Certifying the spin gap of a cuboctahedron in the Hubbard model

The 12 sites have one orbital each, and the 24 bonds are 1–2–3, 4–5, 6–7, 8–9–10, 11–12, 1–3, 1–4, 1–5, 2–6, 2–8, 3–9, 3–10, 4–6, 4–7, 5–10, 5–12, 6–8, 7–11, 7–12, 8–11, 9–11 and 10–12. The Hamiltonian is H = −t Σ hᵢⱼ + U Σ nᵢ↑nᵢ↓, where hᵢⱼ = Σσ (c†ᵢσ cⱼσ + h.c.) hops along a bond. Here t = 1 and U = 2, so energies are in units of t.

For 11 electrons in this finite lattice model, E(S) is the lowest energy with total spin S. Which spin lies lowest, and by how much?

Bounds are rounded outwards (lower ones down, upper ones up, after a tiny safety margin that can shift even round values). Gaps and percentages come from the rounded numbers.

The one-electron levels are −4, −2 (three times), 0 (three times) and 2 (five times), so 11 free electrons leave an open shell, with three in the three orbitals at 0. That level is spanned by |3⟩ − |5⟩ + |7⟩ − |8⟩, |1⟩ − |6⟩ − |10⟩ + |11⟩ and |2⟩ − |4⟩ − |9⟩ + |12⟩. The table has the first four of the six possible spins.

S | multiplets | free electrons | E(S) ≤ (Lanczos vector)
1/2 | 339,768 | −20.00 | −15.874
3/2 | 283,140 | −20.00 | −15.787
5/2 | 94,380 | −16.00 | −12.656
7/2 | 13,728 | −12.00 | −9.568

The trial states suggest Δ = E(3/2) − E(1/2) ≈ 0.087, but a positive lower bound on Δ needs a lower bound on E(3/2) above −15.874. We minimize ⟨H⟩ over moments for which ⟨A†B⟩ is a positive semidefinite matrix, and verify the dual solution in interval arithmetic. The sector enters as ⟨A†Z⟩ = 0 for Z = Σnᵢ − 11 and the total Sᶻ − S and S⁺, which annihilate a multiplet's top state. Moments are averaged over the 48 permutations of the sites that preserve H. Rung 0 draws A and B from 1, cᵢσ, nᵢ, nᵢ↑nᵢ↓, cᵢ↑cᵢ↓ and the spins Sᵢ, and each later rung adds a family, all together with adjoints, spin-rotated images and i ↔ j.

rung | added | moments | seconds | E(1/2) ≥ | E(3/2) ≥ | Δ ≥ | Δ ≤
0 | – | 43 and 43 | 0.2 | −20.001 | −20.001 | −4.127 | 4.214
1 | nᵢ↓cᵢ↑ on the 12 sites | 59 and 59 | 0.2 | −16.840 | −16.197 | −0.323 | 1.053
2 | Sᶻᵢcⱼ↑ + S⁻ᵢcⱼ↓ on the 24 bonds | 164 and 164 | 0.5 | −16.280 | −15.997 | −0.123 | 0.493
3 | Sᶻᵢcₖ↑ + S⁻ᵢcₖ↓ on the 36 pairs i, k two bonds apart | 480 and 480 | 4.3 | −16.150 | −15.932 | −0.058 | 0.363
4 | c†c and cc on all 66 pairs (the D, Q and G conditions) | 790 and 790 | 14 | −16.020 | −15.883 | −0.009 | 0.233
5 | nᵢcⱼ↑ on the 24 bonds | 1037 and 1037 | 28 | −15.999 | −15.873 | 0.001 | 0.212
6 | c†ⱼ↓cᵢ↑cᵢ↓ on the 24 bonds | 1346 and 1346 | 40 | −15.985 | −15.861 | 0.013 | 0.198

Rung 5 is the first to prove Δ > 0, and the last bracket is 213% as wide as the expected gap. For the other spins, rung 1 without the condition on S⁺ gives E(S) ≥ −13.733 for all S ≥ 5/2. So the ground state is a doublet, and these bounds put every other spin at least 0.013 higher. The differences of each rung's two lower bounds, 0.643, 0.283, 0.218, 0.137, 0.126 and 0.124 from rung 1 on, are only estimates. At rung 6, a rotation-invariant mixture with only ⟨S²⟩ ≥ 15/4 has 619 moments and gives E(3/2) ≥ −15.930, a loss of 0.069. Keeping Sᶻ = 3/2 but dropping the condition on S⁺ gives −15.863, a loss of 0.002.

Some uncertified moments at rung 6, beside the symmetry-averaged trial states', are:

moment | S = 1/2, optimum | S = 1/2, trial | S = 3/2, optimum | S = 3/2, trial
⟨Sᶻ₁⟩ | 0.042 | 0.042 | 0.125 | 0.125
⟨h₁₂⟩ | 0.808 | 0.812 | 0.811 | 0.814
electrons per orbital at −4.000 | 1.976 | 1.979 | 1.981 | 1.982
electrons per orbital at −2.000 | 1.962 | 1.967 | 1.964 | 1.971
electrons per orbital at 0.000 | 1.000 | 0.999 | 1.000 | 0.999
electrons per orbital at 2.000 | 0.027 | 0.024 | 0.025 | 0.022

For other values of U the first rungs give these lower bounds on Δ.

U | E(1/2) ≤ | E(3/2) ≤ | difference | rung 1 | rung 2 | rung 3 | rung 4 | rung 5 | rung 6
−8 | −48.748 | −44.404 | 4.344 | 1.911 | 2.266 | 2.542 | 3.140 | 3.205 | 3.561
−2 | −25.731 | −25.090 | 0.641 | 0.262 | 0.346 | 0.422 | 0.525 | 0.540 | 0.569
1 | −17.804 | −17.778 | 0.026 | −0.083 | −0.036 | −0.017 | 0.003 | 0.005 | 0.008
4 | −12.763 | −12.534 | 0.229 | −1.043 | −0.373 | −0.203 | −0.125 | −0.097 | −0.061
8 | −9.071 | −8.740 | 0.331 | −1.879 | −0.821 | −0.558 | −0.436 | −0.398 | −0.355
16 | −6.425 | −6.179 | 0.246 | −1.871 | −0.949 | −0.743 | −0.571 | −0.508 | −0.473